Density-matrix conditions for an acyclic C₁₁H₁₃ non-Kekulé triradical in the Hubbard model

The molecule is C₁₁H₁₃, with the SMILES [CH2]C(=C)C(=C)C(C=C)=C([CH2])[CH2]. Its 11 carbons, numbered in that order, have one π orbital each, and the 10 bonds are 1–2–3, 4–5, 6–7–8, 9–10, 2–4, 4–6, 6–9 and 9–11. The Hamiltonian is H = −t Σ hᵢⱼ + U Σ nᵢ↑nᵢ↓, where hᵢⱼ = Σσ (c†ᵢσ cⱼσ + h.c.) hops along a bond. Here t = 1 and U = 1.5, so energies are in units of t.

We bound E₀, the lowest energy of this finite lattice model with 11 π electrons and any spin, by minimizing ⟨H⟩ under conditions that every two-electron density matrix obeys. The dual solutions are verified in interval arithmetic.

Bounds are rounded outwards (lower ones down, upper ones up, after a tiny safety margin that can shift even round values). Gaps, gains and their percentages come from the printed numbers.

The Hückel levels are ±2.243, ±1.693, ±1.192, ±0.827 and 0 (three times), so 11 free electrons leave an open shell, with three in the three orbitals at 0. The best determinant found gives E₀ ≤ −8.4555 and a Lanczos vector of spin 1/2 over 213,444 determinants gives E₀ ≤ −8.7932, a correlation energy of 0.3377.

Averaged over spin rotations and the four permutations of the atoms that preserve H, the one- and two-electron density matrices have 2023 distinct entries, which fix ⟨H⟩ and are tied by ⟨Σnᵢ⟩ = 11 and ⟨c†c(Σnᵢ − 11)⟩ = 0. Condition D asks for ⟨A†A⟩ ≥ 0 for every combination A of products cc, which gives blocks of 66 singlet and 55 triplet pairs. Alone, it lets all 55 electron pairs take the ground state of two electrons with the one-body terms divided by 10. That energy is at least −0.4039 for a singlet and −0.3936 for a triplet, so E₀ ≥ 55×(−0.4039) = −22.2145. This puts 9.12 electrons in one orbital.

Q does the same for c†c†, and G for c†c less a constant, with 121 charge and 121 spin operators. T1 and T2 ask for ⟨A†A + AA†⟩ ≥ 0 with A made of ccc or of c†cc, in which three-electron terms cancel. Here their terms lie on at most two atoms or on one of the 13 connected triples. Symmetry splits the blocks further.

conditions | largest block | seconds | E₀ ≥ | gap/correlation energy
DQ | 47 | 5.5 | −9.865 | 317%
DG | 83 | 13 | −8.955 | 48%
DQG | 83 | 15 | −8.9227 | 38%
DQG + T1 | 94 | 18 | −8.8820 | 26%
DQG + T2 terms within a bond | 83 | 15 | −8.9227 | 38%
DQG + T2 terms on any two atoms | 231 | 25 | −8.8771 | 25%
DQG + T1 + T2 | 291 | 39 | −8.8530 | 18%
DQG at Sᶻ = ½, without the spin average | 165 | 180 | −8.9111 | 35%

The optima found violate the missing conditions by these lowest eigenvalues, for A with a unit vector of coefficients over distinct products of spin orbitals.

optimum | Q (singlet, triplet) | G (charge, spin) | T1 (spin ½, 3/2) | T2 (spin ½, 3/2)
D | −4.3, −4.3 | −16, −41 | −3.6, −3.0 | −25, −24
DQ | imposed | −0.38, −0.23 | −0.065, −0.028 | −0.36, −0.28
DG | −0.055, −0.0042 | imposed | −0.036, −0.014 | −0.055, −0.017
DQG | imposed | imposed | −0.0069, −0.012 | −0.012, −0.012
DQG + T1 | imposed | imposed | imposed | −0.019, −0.0064

A most violated T2 operator at the DQG optimum has 0%, 35% and 65% of its weight on one, two and three atoms. Of the 0.0697 that T1 and T2 gain together, T1 alone brings 58% and T2 within bonds 0%. Taking one block out of DQG lowers its unrounded bound by 0.174 for G's spin block, 0.057 for G's charge block, 0.030 for D's singlets and 0.030 for Q's singlets, and by under 0.001 for D's triplets or Q's triplets. Some of the uncertified optimal moments compare with the symmetry-averaged trial state's as follows.

moment | DQ | DQG | all five | trial state
⟨n₁↑n₁↓⟩ | 0.064 | 0.113 | 0.119 | 0.122
⟨n₂↑n₂↓⟩ | 0.104 | 0.191 | 0.199 | 0.201
⟨n₄↑n₄↓⟩ | 0.103 | 0.187 | 0.196 | 0.201
⟨n₅↑n₅↓⟩ | 0.082 | 0.135 | 0.139 | 0.148
⟨n₆↑n₆↓⟩ | 0.084 | 0.164 | 0.177 | 0.187
⟨h₁₂⟩ | 1.257 | 1.245 | 1.245 | 1.255
⟨h₂₄⟩ | 0.625 | 0.727 | 0.737 | 0.712
⟨h₄₅⟩ | 1.468 | 1.419 | 1.421 | 1.446
⟨h₄₆⟩ | 0.921 | 0.950 | 0.958 | 0.949
⟨h₆₇⟩ | 0.979 | 1.010 | 1.010 | 1.002
⟨S₁·S₂⟩ | −0.564 | −0.258 | −0.243 | −0.241
⟨S₂·S₄⟩ | −0.128 | −0.084 | −0.078 | −0.067
⟨S₄·S₅⟩ | −0.673 | −0.316 | −0.308 | −0.305
⟨S₄·S₆⟩ | −0.310 | −0.139 | −0.134 | −0.127
natural occupation 5 | 1.000 | 1.000 | 1.000 | 1.000
natural occupation 6 | 1.000 | 1.000 | 1.000 | 1.000
natural occupation 7 | 1.000 | 1.000 | 0.999 | 1.000

As U varies, the first three rungs give these lower bounds.

U | best determinant | trial spin | E₀ ≤ | DQ | DG | DQG | last gap/correlation energy
−4 | −25.454 | 1/2 | −26.663 | −220.001 | −28.040 | −27.930 | 105%
1 | −9.562 | 1/2 | −9.725 | −10.367 | −9.810 | −9.793 | 42%
2 | −7.433 | 1/2 | −7.962 | −9.445 | −8.203 | −8.158 | 37%
4 | −4.604 | 1/2 | −5.515 | −8.209 | −5.990 | −5.930 | 46%
8 | −2.449 | 1/2 | −3.179 | −6.701 | −3.746 | −3.705 | 72%
16 | −1.243 | 1/2 | −1.659 | −5.049 | −2.089 | −2.077 | 100%